Bounds on the addition energy of a 12-dot piece of the triangular lattice in the extended Hubbard model

The dots, with one orbital each, lie on a triangular grid:

   1   2
 3   4   5   6
   7   8   9  10
        11  12

The 23 nearest-neighbour bonds are 1–2, 3–4–5–6, 7–8–9–10, 11–12, 1–3, 1–4, 2–4, 2–5, 3–7, 4–7, 4–8, 5–8, 5–9, 6–9, 6–10, 8–11, 9–11, 9–12 and 10–12. The Hamiltonian is H = −t Σ hᵢⱼ + U Σ nᵢ↑nᵢ↓ + Σ Vᵢⱼnᵢnⱼ, where hᵢⱼ = Σσ (c†ᵢσ cⱼσ + h.c.) hops along a bond. Here t = −1 and U = 12, so energies are in units of |t|. The last sum has each pair of dots once. At r spacings apart, Vᵢⱼ is 3/r rounded to 0.01.

E(N) is the lowest energy of this finite lattice model with N electrons and any spin. We bound Δ = E(11) + E(9) − 2E(10).

Bounds are rounded outwards (lower ones down, upper ones up). Differences and percentages come from the printed numbers.

The one-electron levels are −2.3028, −2, −1.6180, −1.4728, −1.1926, −1, −0.4626, 0.6180, 1, 1.3028, 2.9354 and 4.1926, so 10 free electrons close a shell below a gap of 0.1926. Dot by dot, the frontier orbitals are (0.11, −0.44, 0.11, 0.21, 0.21, −0.44, −0.44, 0.21, 0.21, 0.11, −0.44, 0.11) at −1.1926 and (0.41, 0, −0.41, 0, −0.41, 0, 0, 0.41, 0, 0.41, 0, −0.41) at −1. The interaction alone is least for occupations such as 111011100111, 111011110111 and 111111110111, with 9, 10 and 11 electrons.

energy | N = 9 | N = 10 | N = 11 | second difference
free electrons | −15.9798 | −17.1724 | −18.1724 | 0.1926
least interaction energy | 61.48 | 80.4 | 103.66 | 4.34
best determinant found (upper bounds) | 57.178 | 75.807 | 98.287 | 3.851
Lanczos vector (upper bounds) | 56.521 | 75.245 | 97.387 | 3.418

The Lanczos vectors have spins 1/2, 0 and 1/2. To prove Δ > 0, lower bounds on E(9) and E(11) must add up to more than 2×(75.245) = 150.490. For each N we minimize ⟨H⟩ over moments for which ⟨A†B⟩ is a positive semidefinite matrix and ⟨A†(Σnᵢ − N)⟩ = 0, averaging over the four permutations of the dots that preserve H, and verify the dual solution in interval arithmetic. For N = 9 and 11 every multiplet has a member with total Sᶻ = ½, so that is fixed too. Rung 0 draws A and B from 1, cᵢσ, nᵢ, nᵢ↑nᵢ↓, cᵢ↑cᵢ↓ and the spins Sᵢ, and each later rung adds a family, all together with adjoints, spin-rotated images and i ↔ j.

rung | added | most moments | seconds | E(9) ≥ | E(10) ≥ | E(11) ≥ | Δ ≥ | Δ ≤
0 | – | 261 | 0.3 | 48.774 | 65.961 | 86.351 | −15.365 | 21.986
1 | nᵢ↓cᵢ↑ on the 12 dots | 371 | 0.4 | 52.820 | 71.405 | 93.478 | −4.192 | 11.098
2 | c†ᵢσ cⱼσ′ and cᵢσ cⱼσ′ on the 23 bonds | 1843 | 10 | 54.595 | 73.104 | 94.974 | −0.921 | 7.700
3 | Sᶻᵢcⱼ↑ + S⁻ᵢcⱼ↓ on the 23 bonds | 2691 | 24 | 55.171 | 73.890 | 95.990 | 0.671 | 6.128
4 | nᵢcⱼ↑ on the 23 bonds | 4242 | 59 | 55.440 | 74.147 | 96.249 | 1.199 | 5.614

Rung 3 is the first to prove Δ > 0. By the last, 10 electrons are favoured over both 9 and 11 for every chemical potential between 75.245 − 55.440 = 19.805 and 96.249 − 75.245 = 21.004. From rung 3 on, the interaction provably widens the free gap of 0.1926. The last brackets on the three energies are 1.081, 1.098 and 1.138 wide, which makes that on Δ 4.415 wide, or 129% of the trial states' |Δ|.

Rung 3 gives these bounds when it is told less about the sector.

rung 3 with | E(9) ≥ | E(10) ≥ | E(11) ≥ | Δ ≥ | Δ ≤
no condition on Sᶻ | 55.150 | 73.890 | 95.961 | 0.621 | 6.128
only ⟨Σnᵢ⟩ = N | 55.149 | 73.889 | 95.959 | 0.618 | 6.130

These are some of the last rung's uncertified moments, with the symmetry-averaged trial states' in brackets.

moment | N = 9 | N = 10 | N = 11
⟨n₁⟩ | 0.932 (0.964) | 0.984 (0.995) | 1.026 (1.027)
⟨n₂⟩ | 0.882 (0.917) | 0.944 (0.963) | 0.992 (0.990)
⟨n₄⟩ | 0.372 (0.291) | 0.519 (0.427) | 0.726 (0.753)
⟨n₅⟩ | 0.500 (0.446) | 0.625 (0.657) | 0.738 (0.712)
Σ⟨nᵢ↑nᵢ↓⟩ | 0.157 (0.159) | 0.259 (0.217) | 0.451 (0.397)

Around other electron numbers, rung 2 gives:

N | E(N) ≥ | E(N) ≤ | Δ ≥ | trial Δ | Δ ≤
6 | 15.791 | 17.260 | – | – | –
7 | 26.260 | 27.996 | −1.199 | 2.057 | 5.529
8 | 39.002 | 40.789 | −0.723 | 2.939 | 6.513
9 | 54.595 | 56.521 | −0.936 | 2.992 | 6.844
10 | 73.104 | 75.245 | −0.921 | 3.418 | 7.700
11 | 94.974 | 97.387 | −1.141 | 3.483 | 8.309
12 | 120.529 | 123.012 | −1.571 | 3.903 | 8.869
13 | 149.479 | 152.540 | −3.461 | 1.247 | 7.369
14 | 181.090 | 183.315 | – | – | –